Testing whether energies add for a quartic-plus-sextic potential in two dimensions

(a) A particle in two dimensions has H = −∇² + V with V = r⁶/2 − r⁴/4 (ħ²/2m = 1). E₀ is its lowest energy with angular momentum ℓ = 1. Writing ψ = re^(iθ)f(r) makes f a radial function in 4 dimensions, with ∇²f = f″ + 3f′/r and weight r³. Let e₁ and e₂ be the corresponding energies with V replaced by V₁ = r⁶/4 − r⁴/4 and by V₂ = r⁶/4. Prove or refute the claim E₀ ≥ e₁ + e₂.
(b) As in (a), with V = r⁶/2 − r⁴ and V₁ = r⁶/4 − r⁴.
(c) As in (a), with V = r⁶/2 − 4r⁴ and V₁ = r⁶/4 − 4r⁴.

Bounds are rounded outwards (lower ones down, upper ones up). Percentages and bounds on e₁ + e₂ come from the rounded numbers as printed.

(a) Adding the two Hamiltonians counts the kinetic energy twice, so the claim is not automatic. For real W(r), integrating ‖f′ + Wf‖² by parts gives H = A†A + U, with A = d/dr + W and U = V + div W − W², where div W = W′ + 3W/r (it is enough to treat f that vanish near r = 0). As A†A ≥ 0, H ≥ inf U, and a number lies under U if the difference can be written with no negative term.

For V₁. With W = ar, U = r⁶/4 − r⁴/4 − a²r² + 4a, and inf U is largest near a = 1.16. For W = r,
  div W = 4 and W² = r²
  U = r⁶/4 − r⁴/4 − r² + 4
  U − 11/4 = r⁶/4 − r⁴/4 − r² + 5/4 = (r² − 3/2)²(r²/4 + 15/32) + (1/32)(r² − 5/2)² ≥ 0
so e₁ ≥ 11/4 = 2.75.

For V₂. With W = ar, U = r⁶/4 − a²r² + 4a, and inf U is largest near a = 1.32. For W = 3r/2,
  div W = 6 and W² = 9r²/4
  U = r⁶/4 − 9r²/4 + 6
  U − 10/3 = r⁶/4 − 9r²/4 + 8/3 = (1/4)r²(r² − 2)² + (r² − 13/8)² + 5/192 ≥ 0
so e₂ ≥ 10/3 > 3.33.

For V. The state f = e^(−ar²/2) has ⟨rⁿ⁺²⟩/⟨rⁿ⟩ = (n + 4)/(2a), and kinetic energy 2a. So ⟨H⟩ = 2a + 12/a³ − 3/(2a²), which has a minimum near a = 1.97, and a = 2 gives E₀ ≤ 4 + 3/2 − 3/8 = 41/8 < 5.13.

So E₀ ≤ 5.13 < 6.08 ≤ e₁ + e₂, and the claim is false. Numerically (uncertified) e₁ ≈ 3.877, e₂ ≈ 4.454 and E₀ ≈ 4.904, so the sum is off by 70% of the height above the bottom of the well (4.91).

(b) For V₁. With W = br³ + a/r, U = (1/4 − b²)r⁶ − r⁴ + (6b − 2ab)r² + (2a − a²)/r², and inf U is largest near a = 0.0369 and b = 0.315. For W = r³/3 + 1/(30r),
  div W = 2r² + 1/(15r²) and W² = r⁶/9 + r²/45 + 1/(900r²)
  U = 5r⁶/36 − r⁴ + 89r²/45 + 59/(900r²)
  r²(U − 5/8) = 5r⁸/36 − r⁶ + 89r⁴/45 − 5r²/8 + 59/900 = (5/36)(r⁴ − 18r²/5 + 5/8)² + r⁴/240 + 217/19200 ≥ 0
so e₁ ≥ 5/8 > 0.62.

For V₂. With W = br³ + ar, U = (1/4 − b²)r⁶ − 2abr⁴ + (6b − a²)r² + 4a, and inf U is largest near a = 1.07 and b = 0.289. For W = r³/4 + 11r/10,
  div W = 3r²/2 + 22/5 and W² = r⁶/16 + 11r⁴/20 + 121r²/100
  U = 3r⁶/16 − 11r⁴/20 + 29r²/100 + 22/5
  U − 21/5 = 3r⁶/16 − 11r⁴/20 + 29r²/100 + 1/5 = (r² − 5/3)²(3r²/16 + 9/125) + 3r⁴/1000 + 11r²/1200 ≥ 0
so e₂ ≥ 21/5 = 4.2.

For V. The state f = e^(−ar²/2) has ⟨rⁿ⁺²⟩/⟨rⁿ⟩ = (n + 4)/(2a), and kinetic energy 2a. So ⟨H⟩ = 2a + 12/a³ − 6/a², which has a minimum near a = 1.68, and a = 2 gives E₀ ≤ 4 + 3/2 − 3/2 = 4.

So E₀ ≤ 4.00 < 4.82 ≤ e₁ + e₂, and the claim is false. Numerically (uncertified) e₁ ≈ 1.044, e₂ ≈ 4.454 and E₀ ≈ 3.401, so the sum is off by 53% of the height above the bottom of the well (3.99).

(c) For V₁. Take f = φ = r^(119/2) e^(−3r²), so that f′/φ = 119/(2r) − 6r. Averaging over the normalized φ², ⟨rⁿ⁺²⟩/⟨rⁿ⟩ = (n + 123)/12, so ⟨1/r²⟩ = 12/121, ⟨r²⟩ = 41/4, ⟨r⁴⟩ = 5125/48 and ⟨r⁶⟩ = 650875/576. Then
  kinetic = ⟨36r² − 714 + 14161/(4r²)⟩ = 369 − 714 + 42483/121 = 738/121
  potential = ⟨r⁶/4 − 4r⁴⟩ = 650875/2304 − 5125/12 = −333125/2304
and e₁ ≤ 738/121 − 333125/2304 < −138.48.

For V₂. The state f = e^(−ar²/2) has ⟨rⁿ⁺²⟩/⟨rⁿ⟩ = (n + 4)/(2a), and kinetic energy 2a. So ⟨H⟩ = 2a + 6/a³, which has a minimum near a = 1.73, and a = 2 gives e₂ ≤ 4 + 3/4 = 19/4 = 4.75.

For V. With W = ar³, U = (1/2 − a²)r⁶ − 4r⁴ + 6ar², and inf U is largest near a = 0.104. For W = r³/6,
  div W = r² and W² = r⁶/36
  U = 17r⁶/36 − 4r⁴ + r²
  U + 37 = 17r⁶/36 − 4r⁴ + r² + 37 = (r² − 11/2)²(17r²/36 + 77/72) + (1/8)(r² − 73/12)² + 3/128 ≥ 0
so E₀ ≥ −37.

So e₁ + e₂ ≤ −133.73 < −37.00 ≤ E₀, and the claim is true here. Numerically (uncertified) e₁ ≈ −138.762, e₂ ≈ 4.454 and E₀ ≈ −28.933, so the sum is off by 1172% of the height above the bottom of the well (8.99).